Bounding H² instead of H: eight Majorana fermions with eight couplings

The γᵢ are Hermitian, with γᵢγⱼ + γⱼγᵢ = 2δᵢⱼ, and act on 16 states, of both fermion parities. A string is a Hermitian product such as iγ₁γ₂, and squares to 1. Enclose the lowest eigenvalue E₀ of
  (a) H = γ₁γ₂γ₃γ₄ + 2γ₁γ₃γ₄γ₅ − 3γ₁γ₃γ₅γ₆ − 3γ₁γ₅γ₆γ₈ + γ₁γ₆γ₇γ₈ − 2γ₂γ₃γ₄γ₈ − γ₂γ₃γ₅γ₈ + 2γ₃γ₅γ₆γ₇
  (b) H = −γ₁γ₂γ₃γ₄ + γ₁γ₃γ₄γ₅ + γ₁γ₃γ₅γ₆ + 2γ₁γ₅γ₆γ₈ + 2γ₁γ₆γ₇γ₈ + γ₂γ₃γ₄γ₈ − γ₂γ₃γ₅γ₈ − γ₃γ₅γ₆γ₇

Bounds are rounded outwards (lower ones down, upper ones up). Percentages come from the rounded numbers as printed.

(a) A sum Σ aP of mutually anticommuting strings squares to Σ a², so it is at least −√(Σ a²). Splitting the terms into such groups,
  γ₁γ₂γ₃γ₄ + 2γ₁γ₃γ₄γ₅ + γ₁γ₆γ₇γ₈ ≥ −√(1 + 4 + 1) = −√6
  −3γ₁γ₃γ₅γ₆ − 2γ₂γ₃γ₄γ₈ − 3γ₁γ₅γ₆γ₈ ≥ −√(9 + 4 + 9) = −√22
  2γ₃γ₅γ₆γ₇ − γ₂γ₃γ₅γ₈ ≥ −3 (term by term)
and E₀ ≥ −3 − √6 − √22 ≥ −10.1400.

In H², only commuting pairs leave cross terms:
  2(γ₁γ₂γ₃γ₄)(−3γ₁γ₃γ₅γ₆) = −6γ₂γ₄γ₅γ₆
  2(γ₁γ₂γ₃γ₄)(−γ₂γ₃γ₅γ₈) = 2γ₁γ₄γ₅γ₈
  2(2γ₁γ₃γ₄γ₅)(−3γ₁γ₅γ₆γ₈) = 12γ₃γ₄γ₆γ₈
  2(2γ₁γ₃γ₄γ₅)(−2γ₂γ₃γ₄γ₈) = −8γ₁γ₂γ₅γ₈
  2(2γ₁γ₃γ₄γ₅)(−γ₂γ₃γ₅γ₈) = 4γ₁γ₂γ₄γ₈
  2(2γ₁γ₃γ₄γ₅)(2γ₃γ₅γ₆γ₇) = 8γ₁γ₄γ₆γ₇
  2(−3γ₁γ₃γ₅γ₆)(γ₁γ₆γ₇γ₈) = 6γ₃γ₅γ₇γ₈
  2(−3γ₁γ₃γ₅γ₆)(−γ₂γ₃γ₅γ₈) = 6γ₁γ₂γ₆γ₈
  2(−3γ₁γ₅γ₆γ₈)(−γ₂γ₃γ₅γ₈) = 6γ₁γ₂γ₃γ₆
  2(−3γ₁γ₅γ₆γ₈)(2γ₃γ₅γ₆γ₇) = 12γ₁γ₃γ₇γ₈
  2(γ₁γ₆γ₇γ₈)(2γ₃γ₅γ₆γ₇) = −4γ₁γ₃γ₅γ₈
  2(−γ₂γ₃γ₅γ₈)(2γ₃γ₅γ₆γ₇) = 4γ₂γ₆γ₇γ₈
So H² = 33 − 6γ₂γ₄γ₅γ₆ + 2γ₁γ₄γ₅γ₈ + 12γ₃γ₄γ₆γ₈ − 8γ₁γ₂γ₅γ₈ + 4γ₁γ₂γ₄γ₈ + 8γ₁γ₄γ₆γ₇ + 6γ₃γ₅γ₇γ₈ + 6γ₁γ₂γ₆γ₈ + 6γ₁γ₂γ₃γ₆ + 12γ₁γ₃γ₇γ₈ − 4γ₁γ₃γ₅γ₈ + 4γ₂γ₆γ₇γ₈.

Grouping again,
  6γ₁γ₂γ₃γ₆ + 6γ₁γ₂γ₆γ₈ ≤ √(36 + 36) = 6√2
  −8γ₁γ₂γ₅γ₈ + 12γ₃γ₄γ₆γ₈ ≤ √(64 + 144) = 4√13
  −4γ₁γ₃γ₅γ₈ + 12γ₁γ₃γ₇γ₈ + 6γ₃γ₅γ₇γ₈ ≤ √(16 + 144 + 36) = 14
  2γ₁γ₄γ₅γ₈ + 4γ₂γ₆γ₇γ₈ ≤ √(4 + 16) = 2√5
  −6γ₂γ₄γ₅γ₆ + 8γ₁γ₄γ₆γ₇ + 4γ₁γ₂γ₄γ₈ ≤ 18 (term by term)
Thus H² ≤ 65 + 6√2 + 2√5 + 4√13 and E₀ ≥ −9.6115.

For an upper bound, start from the state with γ₁γ₃γ₄γ₅ = γ₃γ₅γ₆γ₇ = −1, γ₂γ₃γ₅γ₈ = γ₁γ₅γ₆γ₈ = 1. With c = cos θ and s = sin θ, U = exp(iθG/2) has U†PU = cP + i·sPG if P anticommutes with G. Apply U in turn for
  G = iγ₂γ₅, c₁ = 15/17, s₁ = −8/17
  G = iγ₁γ₂γ₃γ₄γ₅γ₆, c₂ = 24/25, s₂ = −7/25
Only products of the fixed strings have nonzero means in the starting state, so ⟨γ₁γ₂γ₃γ₄⟩ = s₁ = −8/17, ⟨γ₁γ₃γ₄γ₅⟩ = −c₁ = −15/17, ⟨γ₁γ₃γ₅γ₆⟩ = −s₁ = 8/17, ⟨γ₁γ₅γ₆γ₈⟩ = c₁c₂ = 72/85, ⟨γ₁γ₆γ₇γ₈⟩ = 0, ⟨γ₂γ₃γ₄γ₈⟩ = −c₁s₂ = 21/85, ⟨γ₂γ₃γ₅γ₈⟩ = c₂ = 24/25, ⟨γ₃γ₅γ₆γ₇⟩ = −c₁c₂ = −72/85. This gives ⟨H⟩ = −8/17 + 2·(−15/17) − 3·(8/17) − 3·(72/85) − 2·(21/85) − 24/25 + 2·(−72/85) = −3968/425 ≤ −9.3364.

Hence −9.6115 ≤ E₀ ≤ −9.3364, a gap of 2.9% of the trial energy's depth below the spectrum's mean (at 0). Numerically (uncertified) E₀ ≈ −9.4355, so the lower bound has 64% of the slack.

(b) Grouping the terms,
  −γ₁γ₂γ₃γ₄ + γ₂γ₃γ₄γ₈ + 2γ₁γ₅γ₆γ₈ + 2γ₁γ₆γ₇γ₈ ≥ −√(1 + 1 + 4 + 4) = −√10
  γ₁γ₃γ₅γ₆ − γ₃γ₅γ₆γ₇ ≥ −√(1 + 1) = −√2
  γ₁γ₃γ₄γ₅ − γ₂γ₃γ₅γ₈ ≥ −2 (term by term)
and E₀ ≥ −2 − √2 − √10 ≥ −6.5765.

The cross terms are
  2(−γ₁γ₂γ₃γ₄)(γ₁γ₃γ₅γ₆) = −2γ₂γ₄γ₅γ₆
  2(−γ₁γ₂γ₃γ₄)(−γ₂γ₃γ₅γ₈) = −2γ₁γ₄γ₅γ₈
  2(γ₁γ₃γ₄γ₅)(2γ₁γ₅γ₆γ₈) = −4γ₃γ₄γ₆γ₈
  2(γ₁γ₃γ₄γ₅)(γ₂γ₃γ₄γ₈) = 2γ₁γ₂γ₅γ₈
  2(γ₁γ₃γ₄γ₅)(−γ₂γ₃γ₅γ₈) = 2γ₁γ₂γ₄γ₈
  2(γ₁γ₃γ₄γ₅)(−γ₃γ₅γ₆γ₇) = −2γ₁γ₄γ₆γ₇
  2(γ₁γ₃γ₅γ₆)(2γ₁γ₆γ₇γ₈) = −4γ₃γ₅γ₇γ₈
  2(γ₁γ₃γ₅γ₆)(−γ₂γ₃γ₅γ₈) = −2γ₁γ₂γ₆γ₈
  2(2γ₁γ₅γ₆γ₈)(−γ₂γ₃γ₅γ₈) = −4γ₁γ₂γ₃γ₆
  2(2γ₁γ₅γ₆γ₈)(−γ₃γ₅γ₆γ₇) = 4γ₁γ₃γ₇γ₈
  2(2γ₁γ₆γ₇γ₈)(−γ₃γ₅γ₆γ₇) = 4γ₁γ₃γ₅γ₈
  2(−γ₂γ₃γ₅γ₈)(−γ₃γ₅γ₆γ₇) = −2γ₂γ₆γ₇γ₈
So H² = 14 − 2γ₂γ₄γ₅γ₆ − 2γ₁γ₄γ₅γ₈ − 4γ₃γ₄γ₆γ₈ + 2γ₁γ₂γ₅γ₈ + 2γ₁γ₂γ₄γ₈ − 2γ₁γ₄γ₆γ₇ − 4γ₃γ₅γ₇γ₈ − 2γ₁γ₂γ₆γ₈ − 4γ₁γ₂γ₃γ₆ + 4γ₁γ₃γ₇γ₈ + 4γ₁γ₃γ₅γ₈ − 2γ₂γ₆γ₇γ₈.

Grouping again,
  −4γ₁γ₂γ₃γ₆ − 2γ₁γ₄γ₅γ₈ ≤ √(16 + 4) = 2√5
  2γ₁γ₂γ₅γ₈ − 4γ₃γ₄γ₆γ₈ ≤ √(4 + 16) = 2√5
  4γ₁γ₃γ₅γ₈ + 4γ₁γ₃γ₇γ₈ − 4γ₃γ₅γ₇γ₈ ≤ √(16 + 16 + 16) = 4√3
  −2γ₁γ₂γ₆γ₈ − 2γ₂γ₆γ₇γ₈ ≤ √(4 + 4) = 2√2
  −2γ₂γ₄γ₅γ₆ − 2γ₁γ₄γ₆γ₇ + 2γ₁γ₂γ₄γ₈ ≤ 6 (term by term)
Thus H² ≤ 20 + 2√2 + 4√3 + 4√5 and E₀ ≥ −6.2211.

For an upper bound, start from the state with γ₁γ₃γ₄γ₅ = γ₁γ₅γ₆γ₈ = −1, γ₃γ₅γ₆γ₇ = γ₂γ₃γ₅γ₈ = 1. Apply U in turn for
  G = iγ₅γ₇, c₁ = 15/17, s₁ = −8/17
  G = iγ₄γ₅, c₂ = 40/41, s₂ = 9/41
Then ⟨γ₁γ₂γ₃γ₄⟩ = ⟨γ₁γ₃γ₅γ₆⟩ = 0, ⟨γ₁γ₃γ₄γ₅⟩ = −c₁ = −15/17, ⟨γ₁γ₅γ₆γ₈⟩ = −c₁c₂ = −600/697, ⟨γ₁γ₆γ₇γ₈⟩ = s₁ = −8/17, ⟨γ₂γ₃γ₄γ₈⟩ = −c₁s₂ = −135/697, ⟨γ₂γ₃γ₅γ₈⟩ = c₁c₂ = 600/697, ⟨γ₃γ₅γ₆γ₇⟩ = c₂ = 40/41. This gives ⟨H⟩ = −15/17 + 2·(−600/697) + 2·(−8/17) − 135/697 − 600/697 − 40/41 = −3886/697 ≤ −5.5753.

Hence −6.2211 ≤ E₀ ≤ −5.5753, a gap of 12% of the trial energy's depth below the spectrum's mean (at 0). Numerically E₀ ≈ −5.6405, so the lower bound has 90% of the slack.